A moment bootstrap for the Hubbard model with correlated hopping on the square lattice with diagonal bonds at n = 1

Spin-½ electrons move on an infinite two-dimensional lattice. The bond vectors, in the lattice basis, are of two types:
  α (sides): (1,0), (0,1), with t = 1, κ = 0.4
  β (diagonals): (1,1), (1,−1), with t = −0.3, κ = −0.12
Each site has eight bonds.

  H = Σ_bonds [−t T_ij + κ(X_ij + X_ji)] + Σ_sites U d_i,

with T_ij = Σ_σ (c†_iσ c_jσ + h.c.), n_i = n_i↑ + n_i↓, d_i = n_i↑ n_i↓ and X_ij = Σ_σ (c†_iσ c_jσ + h.c.) n_i,−σ. Here U = 6. There is n = 1 electron per site, and e is the ground-state energy per site. Which families of operators raise the lower bound on e most?

Bounds on e are rounded outwards (lower ones down, upper ones up). Gaps and percentages come from the rounded bounds.

For any operators O_a, the matrix ⟨O_a† O_b⟩ is positive semidefinite. The expectation values (moments) of a ground state averaged over the symmetries of H obey this. So the least energy of all symmetric moments that do, and that have the given density, is a lower bound, which a sum of squares certifies. Sites are named by position, so 10 is the site at (1,0). The equation of motion
  [c↑(11), H] = 0.3 [c↑(00) + c↑(02) + c↑(20) + c↑(22)] − 0.12 n↓(00) c↑(00) − [c↑(01) + c↑(10) + c↑(12) + c↑(21)] + 0.4 n↓(01) c↑(01) − 0.12 n↓(02) c↑(02) + 0.4 n↓(10) c↑(10) + 6 n↓(11) c↑(11) + 0.4 n↓(12) c↑(12) − 0.12 n↓(20) c↑(20) + 0.4 n↓(21) c↑(21) − 0.12 n↓(22) c↑(22) − 0.12 [c†↓(00) + c†↓(02) + c†↓(20) + c†↓(22)] c↓(11) c↑(11) − 0.06 n(11) [c↑(00) + c↑(02) + c↑(20) + c↑(22)] + 0.12(S(11)·σ [c(00) + c(02) + c(20) + c(22)])↑ + 0.4 [c†↓(01) + c†↓(10) + c†↓(12) + c†↓(21)] c↓(11) c↑(11) + 0.2 n(11) [c↑(01) + c↑(10) + c↑(12) + c↑(21)] − 0.4(S(11)·σ [c(01) + c(10) + c(12) + c(21)])↑
suggests which O to try, with S_i the spin at i and σ the Pauli matrices.

Positive density matrices on single bonds, kept throughout, give e ≥ −1.9619. At that optimum the amplitudes g = ⟨c†_i↑ c_j↑⟩ around a site have Σg² = 8 × 0.45064² ≈ 1.625, above Pauli's limit ⟨n↑⟩(1 − ⟨n↑⟩) = 0.500 × 0.500 ≈ 0.250. Operators are taken from windows: those of radius 0 to 3, counted in bonds, around the sites 00 01 10 hold 3, 15, 35 and 63 sites. Taking as O every c_i and c†_i in the largest window gives −0.9100. That optimum has Σg² = 4 × 0.199² + 4 × 0.041² ≈ 0.165. The site is empty, spin up, spin down or doubly occupied with probabilities 0.021, 0.479, 0.479 and 0.021, for which Cauchy–Schwarz allows 0.479(√0.021 + √0.021)² ≈ 0.040, so no state has these moments. Adding b_iσ = (2n_i,−σ − 1)c_iσ gives −0.5475. With windows of radius 0, 1, 2 and 3 this bound is −1.1233, −0.5767, −0.5512 and −0.5475.

Upper bounds come from trial states. Uncorrelated sites, filled at random so as to minimize just the on-site terms, have energy 0. A Hartree–Fock state in a doubled cell (local spins up to 0.46, hardly any net spin) gives e ≤ −0.2451. Separate strips holding 3/4 of the bonds, in matrix-product states of bond dimension 120, give e ≤ −0.2390. A gap is the distance from a lower bound to −0.2451, relative to the energy 0.2451 gained over the uncorrelated sites.

Each round now tries every remaining family and keeps the best. One-site operators fill the window of radius 1, and the others that of radius 0, which has 3 bonds. Here a pair i, j is a bond; a triple i, j, k is any three connected sites; ñ_i = n_i − 1. Adjoints and all spin components are included. The 4-site ρ is the density matrix of the sites 00 01 10 11. A ground state also has ⟨[H, O]⟩ = 0, which is tried for number-conserving O of low degree whose equation needs no new moments. Each entry is the rise of the rounded lower bound, in percent of the distance 0.3024 from −0.5475 to the upper bound, and 0 stands for anything under 0.05.
family | new moments at first | round 1 | round 2 | round 3 | round 4 | round 5 | round 6
{n_i, n_i², S_i, c†_i c_j} | 60 | 1.4 | 2.1 | 0.2 | 0 | 0 | 0
{c_i c_i, c_i c_j} | 21 | 0 | 0 | 0 | 0 | 0 | 0
ñ_i c_j | 145 | 4.5 | 5.1 | 0.8 | 0.5 | 0.6 | kept
S_i c_j | 146 | 39.1 | kept | kept | kept | kept | kept
c†_i c_j c_j | 148 | 3.6 | 3.2 | 0.8 | 0.8 | kept | kept
S_i S_j | 2 | 0.6 | 0 | 0 | 0 | 0 | 0
{c†_i b_j, b†_i b_j} | 26 | 0.1 | 0 | 0 | 0 | 0 | 0
S_i b_j | 146 | 17.8 | 11.0 | kept | kept | kept | kept
ñ_i b_j | 145 | 4.6 | 0.1 | 0.5 | 0.1 | 0.2 | 0.3
c†_i c_j c_k | 370 | 1.6 | 2.2 | 0.7 | 0 | 0 | 0
ñ_i ñ_j c_k | 203 | 0 | 0 | 0 | 0 | 0 | 0
c_i c_j c_k | 3 | 0.9 | 0 | 0 | 0 | 0 | 0
4-site ρ | 157 | 19.1 | 5.7 | 3.3 | kept | kept | kept
⟨[H, O]⟩ = 0 | 0 | no equations | no equations | no equations | no equations | no equations | 1.1
Once ñ_i c_j is in, the gain from ⟨[H, O]⟩ = 0 grows from 0% to 1.1%. Most of what 4-site ρ offered in round 1 is also supplied by S_i c_j.

In the ladder each row adds to those above it. The last columns are some uncertified means at one optimum. Sums and limits use their unrounded values.
added | moments | largest matrix | seconds for this solve alone | lower bound | gap | d_i | T_ij on α | X_ij on α | T_ij on β | X_ij on β | Σg² | its Cauchy–Schwarz limit
bonds only | 18 | 4 | <0.1 | −1.9619 | 700% | 0.142 | 1.803 | 0.901 | −1.803 | −0.901 | 1.625 | 0.203
c_i | 51 | 63 | 0.1 | −0.9100 | 271% | 0.021 | 0.797 | 0.398 | −0.164 | −0.043 | 0.165 | 0.040
b_i | 117 | 126 | 0.8 | −0.5475 | 123% | 0.065 | 0.542 | 0.164 | −0.194 | 0.004 | 0.083 | 0.114
S_i c_j | 263 | 132 | 0.9 | −0.4294 | 75% | 0.058 | 0.515 | 0.212 | −0.142 | −0.002 | 0.071 | 0.102
S_i b_j | 404 | 138 | 1 | −0.3961 | 62% | 0.060 | 0.531 | 0.234 | −0.112 | 0.010 | 0.074 | 0.106
4-site ρ | 543 | 138 | 2 | −0.3860 | 57% | 0.059 | 0.532 | 0.243 | −0.096 | 0.015 | 0.073 | 0.104
c†_i c_j c_j | 680 | 144 | 3 | −0.3837 | 57% | 0.059 | 0.529 | 0.242 | −0.096 | 0.014 | 0.072 | 0.104
ñ_i c_j | 817 | 150 | 3 | −0.3818 | 56% | 0.058 | 0.526 | 0.241 | −0.095 | 0.013 | 0.071 | 0.103
⟨[H, O]⟩ = 0 | 817 | 150 | 2 | −0.3785 | 54% | 0.053 | 0.501 | 0.229 | −0.091 | 0.009 | 0.065 | 0.094
all the others at once | 1589 | 165 | 7 | −0.3774 | 54% | 0.052 | 0.499 | 0.228 | −0.088 | 0.010 | 0.064 | 0.094
A spin with eight neighbours has Σ_j S_i·S_j ≥ −2.5. In the row 'b_i', a site holds a spin with probability 0.869, which allows −2.173, yet the sum is −3.585. The later rows respect this to 0.01.

From the bound −0.3785 after round 6, leaving out c_i costs 0.1862; b_i costs 0.1783; S_i c_j costs 0.0590; S_i b_j costs 0.0237; 4-site ρ costs 0.0098; c†_i c_j c_j costs 0.0061; ñ_i c_j costs 0.0052; ⟨[H, O]⟩ = 0 costs 0.0033.

The gap 0.1323 of the best bound splits among the terms of H by the difference of their uncertified means:
term | coefficient per site | mean in the bound | in the best trial state | part of the gap
d_i | 6 | 0.0522 | 0.0389 | −0.080
T_ij on α bonds | −2 | 0.4994 | 0.3844 | 0.230
X_ij on α bonds | 1.6 | 0.2284 | 0.1922 | −0.058
T_ij on β bonds | 0.6 | −0.0878 | 0.0000 | 0.053
X_ij on β bonds | −0.48 | 0.0102 | 0.0365 | −0.013

Result: −0.3774 ≤ e ≤ −0.2451, a gap of 54%.